Two-electron density-matrix bounds for triplet SiNSi⁻ with Si1–N–Si2 at 135°, (6e, 6o)

The model geometry, chosen for the triplet, is linear, with these bond lengths in Å: each Si–N 1.66. From there the angle Si1–N–Si2 is set to 135°. H is the Coulomb Hamiltonian of 6 electrons in the 6 natural orbitals of a ³B₁ CASSCF/cc-pVDZ solution, with 15 inner orbitals (7 a₁, 1 a₂, 1 b₁, 6 b₂) kept full. This finite model is defined by its integrals in double precision, and its lower bounds say nothing about the continuum.

Orbitals (C2v labels; main atomic weights):
1 (b₁): π(Si–N); N 2p 65%, Si 3p 34%
2 (a₁): in-plane π(Si–N); N 2p 65%, Si 3p 31%
3 (a₂): nonbonding π; Si 3p 98%
4 (b₂): nonbonding; Si 3p 97%
5 (a₁): in-plane π*(Si–N); Si 3p 65%, N 2p 32%
6 (b₁): π*(Si–N); Si 3p 63%, N 2p 35%

The determinant Φ with occupations |221100⟩ and unpaired spins up lies at −632.2220 hartree. E is H's lowest triplet eigenvalue, in millihartree (mEh) from there, and −E will be called the correlation energy. How closely does each positivity condition bound E, and what does it forbid?

Energy bounds are rounded outwards (lower ones down, upper ones up). The gaps and percentages that follow come from the printed numbers, and are rounded down where marked ≥.

⟨H⟩ is linear in the one- and two-electron density matrices (the moments), so its minimum under conditions that every state obeys is a lower bound, here certified in interval arithmetic. The minimizing moments are called the optimum. With annihilators a, occupations n = a†a and their total N, ⟨B†B⟩ ≥ 0 for any linear combination B of monomials aa (D), a†a† (Q) or a†a (G). For aaa (T1) or a†aa (T2), the three-electron terms cancel in ⟨B†B + BB†⟩ ≥ 0. With S_z = S = 1, the sum rules are ⟨X(N↑ − 4)⟩ = ⟨X(N↓ − 2)⟩ = ⟨XS₊⟩ = 0 for X = 1 or a†a. They fix 6 ↑↑, 8 ↑↓ and 1 ↓↓ electron pairs, and 1, 8 and 6 hole pairs. The 274 distinct moments fill blocks of these sizes.
operators | A₁ | A₂ | B₁ | B₂
D, Q, ΔS_z = 0 | 10 | 8 | 10 | 8
D, Q, ΔS_z = ±1 | 2 | 4 | 5 | 4
G, ΔS_z = 0 | 20 | 16 | 20 | 16
G, ΔS_z = ±1 | 10 | 8 | 10 | 8
T1, ΔS_z = ±1/2 | 22 | 23 | 22 | 23
T1, ΔS_z = ±3/2 | 4 | 6 | 4 | 6
T2, ΔS_z = ±1/2 | 78 | 75 | 78 | 75
T2, ΔS_z = ±3/2 | 22 | 23 | 22 | 23

H couples Φ by V = 176 mEh to a function with occupations |111111⟩ that lies Δ = 898 above it, so those two alone reach about Δ/2 − √(V² + Δ²/4) = −33. Full CI (51 ³B₁ functions) gives a state Ψ with the leading weights |221100⟩ 0.886, |111111⟩ 0.022, |121101⟩ 0.022, |211110⟩ 0.021, |201120⟩ 0.018, |021102⟩ 0.017 and occupations 1.912, 1.912, 0.999, 0.995, 0.093, 0.089. Ψ proves E ≤ −81.565 and is numerically exact, so a lower bound's gap to that is its own slack. Among cheaper upper bounds, CISD (26 functions) gives −77.5 and CISDT (44 functions) gives −79.5, with excitations counted by orbital occupations.

In the ladder, Pauli caps each spin orbital at one electron. An eigenvalue is the least value of a condition's mean square over B with coefficients of norm 1, and the last column has those below −10⁻⁵ of the next two conditions, at each optimum.
conditions | E ≥ | gap | gap over −E | seconds | eigenvalues
D | −967 | 885.435 | 1086% | 0.03 | Q −1.4, G −4.7
D+Pauli | −914 | 832.435 | 1021% | 0.03 | Q −1.0, G −3.3
DQ | −300 | 218.435 | 268% | 0.04 | G −0.50, T1 −0.32
DG | −89.12 | 7.555 | 9.3% | 0.06 | Q −0.016, T1 −0.016
DQG | −87.52 | 5.955 | 7.3% | 0.08 | T1 −0.013, T2 −0.018
DQG+T1 | −84.35 | 2.785 | 3.4% | 0.1 | T2 −0.0032
DQG+T2 | −82.386 | 0.821 | 1.0% | 0.6 | T1 −0.00007
DQG+T1+T2 | −82.382 | 0.817 | 1.0% | 0.7 | –

D alone lets orbital 2 [in-plane π(Si–N)] hold 2.45 electrons, and Pauli closes 6.0% of the D gap.

The D+Pauli optimum violates Q, for example on orbitals 3 [nonbonding π] and 4 [nonbonding]. For B = a†₃↑a†₄↑, B†B = (1−n₃↑)(1−n₄↑) = 1 − n₃↑ − n₄↑ + n₃↑n₄↑ has the mean 0.004 in Ψ, but −0.999 in that optimum. In all, Q closes 74% of the D+Pauli gap. Imposing this inequality alone gives E ≥ −858, or 9.1% of the gain from Q. All of Q on these 2 orbitals gives E ≥ −855, or 9.6% of that gain.

The DQ optimum violates G, for example on orbitals 1 [π(Si–N)], 2 [in-plane π(Si–N)], 3 [nonbonding π], 4 [nonbonding] and 5 [in-plane π*(Si–N)]. Take B₁ = a†₅↑a₄↑, B₂ = a†₂↓a₄↓ and B₃ = a†₁↓a₃↓.
rounded mean of | Ψ | DQ
B₁†B₁ = n₄↑(1−n₅↑) = n₄↑ − n₄↑n₅↑ | 0.941 | 0.716
B₂†B₂ = (1−n₂↓)n₄↓ = n₄↓ − n₂↓n₄↓ | 0.015 | 0.160
B₃†B₃ = (1−n₁↓)n₃↓ = n₃↓ − n₁↓n₃↓ | 0.017 | 0.160
B₁†B₂ = a†₄↑a₅↑a†₂↓a₄↓ = a†₂↓a†₄↑a₅↑a₄↓ | −0.104 | −0.233
B₁†B₃ = a†₄↑a₅↑a†₁↓a₃↓ = a†₁↓a†₄↑a₅↑a₃↓ | −0.066 | −0.403
B₂†B₃ = a†₄↓a₂↓a†₁↓a₃↓ = −a†₁↓a†₄↓a₃↓a₂↓ | 0.013 | −0.129
For B = B₁ + B₂ + B₃, the last column gives ⟨B†B⟩ = 0.716 + 0.160 + 0.160 − 2×0.233 − 2×0.403 − 2×0.129 = −0.494, against 0.659 in Ψ. In all, G closes 97% of the DQ gap. Imposing this 3×3 block alone gains next to nothing. All of G on these 5 orbitals gives E ≥ −274.8, or 12% of the gain from G.

The DG optimum violates Q, for example on orbitals 3 [nonbonding π], 4 [nonbonding], 5 [in-plane π*(Si–N)] and 6 [π*(Si–N)]. Take B₁ = a†₅↑a†₆↑ and B₂ = a†₃↑a†₄↑.
rounded mean of | Ψ | DG
B₁†B₁ = (1−n₅↑)(1−n₆↑) = 1 − n₅↑ − n₆↑ + n₅↑n₆↑ | 0.896 | 0.884
B₂†B₂ = (1−n₃↑)(1−n₄↑) = 1 − n₃↑ − n₄↑ + n₃↑n₄↑ | 0.004 | 0.003
B₁†B₂ = a₆↑a₅↑a†₃↑a†₄↑ = a†₃↑a†₄↑a₆↑a₅↑ | −0.052 | −0.101
In the last column the cross term's size exceeds the Cauchy–Schwarz limit √(0.884×0.003) = 0.051. For B = B₁ + 6B₂, ⟨B†B⟩ = 0.884 + 36×0.003 − 12×0.101 = −0.220, against 0.416 in Ψ. In all, Q closes 21% of the DG gap. Imposing this 2×2 block alone gives E ≥ −88.90, or 14% of the gain from Q. All of Q on these 4 orbitals gives E ≥ −88.82, or 19% of that gain.

The DQG optimum violates T1, for example on orbitals 3 [nonbonding π], 4 [nonbonding], 5 [in-plane π*(Si–N)] and 6 [π*(Si–N)]. Take B₁ = a₆↑a₅↑a₃↓ and B₂ = a₄↑a₃↓a₃↑ (braces are anticommutators).
rounded mean of | Ψ | DQG
{B₁†, B₁} = n₃↓n₅↑n₆↑ + (1−n₃↓)(1−n₅↑)(1−n₆↑) = 1 − n₃↓ − n₅↑ − n₆↑ + n₃↓n₅↑ + n₃↓n₆↑ + n₅↑n₆↑ | 0.897 | 0.889
{B₂†, B₂} = n₃↑n₃↓n₄↑ + (1−n₃↑)(1−n₃↓)(1−n₄↑) | 0.003 | 0.001
{B₁†, B₂} = −[n₃↓ + (1−n₃↓)]a†₅↑a†₆↑a₄↑a₃↑ = −a†₅↑a†₆↑a₄↑a₃↑ | 0.052 | 0.087
For B = B₁ − 7B₂, the last column gives ⟨B†B + BB†⟩ = 0.889 + 49×0.001 − 14×0.087 = −0.280, against 0.316 in Ψ. In all, T1 closes 53% of the DQG gap. Imposing this 2×2 block alone gives E ≥ −87.34, or 5.7% of the gain from T1. All of T1 on these 4 orbitals gives E ≥ −87.17, or 11% of that gain.

The DQG optimum violates T2, for example on orbitals 3 [nonbonding π], 4 [nonbonding], 5 [in-plane π*(Si–N)] and 6 [π*(Si–N)]. Take B₁ = a†₃↑a₅↑a₃↓ and B₂ = a†₆↑a₄↑a₃↓.
rounded mean of | Ψ | DQG
{B₁†, B₁} = (1−n₃↑)n₃↓n₅↑ + n₃↑(1−n₃↓)(1−n₅↑) = n₃↑ − n₃↑n₃↓ − n₃↑n₅↑ + n₃↓n₅↑ | 0.929 | 0.921
{B₂†, B₂} = n₃↓n₄↑(1−n₆↑) + (1−n₃↓)(1−n₄↑)n₆↑ | 0.006 | 0.003
{B₁†, B₂} = [n₃↓ + (1−n₃↓)]a†₅↑a†₆↑a₄↑a₃↑ = a†₅↑a†₆↑a₄↑a₃↑ | −0.052 | −0.087
In the last column the cross term's size exceeds the Cauchy–Schwarz limit √(0.921×0.003) = 0.053. For B = B₁ + 8B₂, ⟨B†B + BB†⟩ = 0.921 + 64×0.003 − 16×0.087 = −0.279, against 0.481 in Ψ. In all, T2 closes 86% of the DQG gap. Imposing this 2×2 block alone gives E ≥ −87.48, or 0.8% of the gain from T2. All of T2 on these 4 orbitals gives E ≥ −87.28, or 4.7% of that gain.

T2 closes 71% of the DQG+T1 gap. Its eigenvalue −0.0032 at that optimum belongs to B = 0.34 n₆↑a₁↑ − 0.29 a†₅↑a₆↑a₂↑ − 0.28 n₁↓a₆↑ − 0.27 n₂↓a₆↑ − 0.26 a†₃↓a₆↓a₃↑ + …

The optima's moments, here and above, are uncertified. In this selection, n with no arrow counts both spins, and S is an orbital's spin.
rounded mean of | Ψ | DQG+T1+T2 | DQG+T1 | DQG | DQ
n₁ | 1.912 | 1.910 | 1.906 | 1.902 | 1.601
n₂ | 1.912 | 1.910 | 1.907 | 1.901 | 1.600
n₃ | 0.999 | 0.998 | 0.995 | 0.993 | 1.000
n₄ | 0.995 | 0.995 | 0.991 | 0.989 | 1.000
n₅ | 0.093 | 0.095 | 0.102 | 0.109 | 0.400
n₆ | 0.089 | 0.092 | 0.098 | 0.106 | 0.399
a†₅↑a†₅↓a₂↓a₂↑ | −0.134 | −0.135 | −0.136 | −0.147 | −0.251
a†₆↑a†₆↓a₁↓a₁↑ | −0.129 | −0.131 | −0.132 | −0.142 | −0.254
a†₆↑a†₆↓a₂↓a₂↑ | −0.019 | −0.019 | −0.017 | −0.025 | −0.009
S₃·S₄ | 0.241 | 0.241 | 0.238 | 0.237 | 0.175
S₂·S₄ | −0.012 | −0.012 | −0.012 | −0.014 | −0.057

So −82.382 ≤ E ≤ −81.565. CISD provably holds at least 77.5/87.52 ≥ 88.5% of the correlation energy by DQG, and 77.5/82.382 ≥ 94.0% by DQG+T1+T2.